A spin-5 Bose gas with collision energies 4, 4, 2, 2, 0, 3: bounds for all particle numbers

N bosons of spin f = 5 share one spatial mode, so each has 11 states. With n_F the number of pairs of total spin F = 0, 2, 4, 6, 8, 10,
H = 4 n₀ + 4 n₂ + 2 n₄ + 2 n₆ + 3 n₁₀.
Bound the ground-state energy E_N for every N, and the energy per pair e = lim 2E_N/N².

Bounds are rounded outwards (lower ones down, upper ones up), and the certificate's constant and x_F terms down. Gaps and percentages come from the printed numbers.

The energy per pair is linear in the fractions x_F of pairs with each F, and any condensate bounds it from above. In one Zeeman state the x_F are squared Clebsch–Gordan coefficients, and the energies are about 3 for |5⟩, 1.579 for |4⟩, 1.913 for |3⟩, 1.963 for |2⟩, 2.329 for |1⟩ and 2.398 for |0⟩. The lowest has x = (0, 0, 0, 0, 9/19, 10/19). Among all superpositions of two Zeeman states, the following have the two lowest interior minima. The state √p |4⟩ + √(1 − p) |−1⟩ has (30/19) p² + (8274/3553) (1 − p)² + (8547/4199) p(1 − p), which is at most 1.411 at p = 7/10. The state √p |4⟩ + √(1 − p) |0⟩ has at most (30/19) p² + 2.3980 (1 − p)² + (9660/4199) p(1 − p), which is at most 1.470 at p = 0.744. Varying all 11 amplitudes gives e ≤ 1.398, with x ≈ (0, 0.007, 0.163, 0.020, 0.476, 0.334).

For k = 1, …, 10, the rank-k multipole's square, N + 2 Σ R_k(F) n_F with the 6j symbol R_k(F) = 11{5 5 F; 5 5 k}, isn't negative. So G_k = Σ R_k(F) x_F ≥ −1/(N − 1), which tends to 0. Minimizing over the x_F under such conditions bounds e from below. Start from e ≥ 0 at x₈ = 1, and each time impose the violated one that gains most. Only the closest runners-up are named, and bounds come from the unrounded minima.
1. G₂ = (390 x₀ + 277 x₂ + 60 x₄ − 149 x₆ − 174 x₈ + 225 x₁₀)/390 is −29/65 there. Imposing G₂ ≥ 0 gives e ≥ 1.234, at x₀ = 29/94 and x₈ = 65/94. In its place, G₃ (which was −0.34) would give 0.942.
2. G₃ = (−2730 x₀ − 1232 x₂ + 805 x₄ + 1036 x₆ − 924 x₈ + 900 x₁₀)/2730 is −51/94 there. Imposing G₃ ≥ 0 gives e ≥ 1.355, at x₄ ≈ 0.195, x₈ ≈ 0.483 and x₁₀ ≈ 0.322. In its place, G₉ (which was −0.30) would give 1.307, G₇ (which was −0.19) would give 1.284 and G₁ (which was −0.17) would give 1.253.
All 10 now hold. As Σ x_F = 1,
4 x₀ + 4 x₂ + 2 x₄ + 2 x₆ + 3 x₁₀ ≥ 1.3543 + 2.28 G₂ + 0.996 G₃ + 1.3617 x₀ + 1.4757 x₂ + 1.1388 x₆,
so for every N, 1.3543 N(N − 1) − 3.276 N ≤ 2E_N ≤ 1.398 N(N − 1). This certificate is rounded. The unrounded one, which isn't printed, proves the stronger 1.355.

Unrounded, the best condensate has, for k ≤ 8, G₁ ≈ 0.25, G₂ ≈ 0.0030, G₃ ≈ 0.0015, G₄ ≈ 0.054, G₅ ≈ 0.26, G₆ ≈ 0.19, G₇ ≈ 0.023, G₈ ≈ 0.052. With its energy rounded up to 1.398, the excess of 0.0437 over 1.3543 comes from the certificate's terms (multiplier times value in the unrounded state), led by 1.1388·0.0199 for x₆ (52%), 1.4757·0.00733 for x₂ (25%), 2.28·0.00305 for G₂ (16%) and 0.996·0.00147 for G₃ (3%). The other 4% is rounding.

Any q of the bosons have at least the q-particle ground energy, so that energy per pair also bounds e. It can be taken for the plain H, or after subtracting the best multiples of the G_k.
q | levels | e ≥, plain | e ≥, with G_k | gap | time
2 | 6 | 0.000 | 1.355 | 7.3% | <1 ms
3 | 18 | 0.606 | 1.355 | 7.3% | 70 ms
4 | 55 | 0.865 | 1.355 | 7.3% | 0.2 s
6 | 338 | 1.073 | 1.357 | 7.0% | 0.5 s
Gaps are shares of 131/66 − 1.398, the gain over the mean pair energy. So 1.357 ≤ e ≤ 1.398, with the lower bound from the row q = 6, whose own certificate isn't printed. With the energy capped at that upper bound, the linear program proves that the optimal condensate has x₀ ≤ 0.010 and a spin per boson, √(30 G₁), of 2.19 to 3.22.

At finite N, the bounds on E_N are:
N | ≥ (same certificate) | ≥ (linear program at this N) | ≤ (diagonalization) | ≤ (condensate)
5 | 5.3 | 5.6 | 10.0 | 14.0
6 | 10.4 | 10.7 | 16.1 | 21.0
8 | 24.8 | 24.8 | 32.9 | 39.2
9 | 34.0 | 34.0 | 43.1 | 50.4
12 | 69.7 | 69.7 | 82.8 | 92.3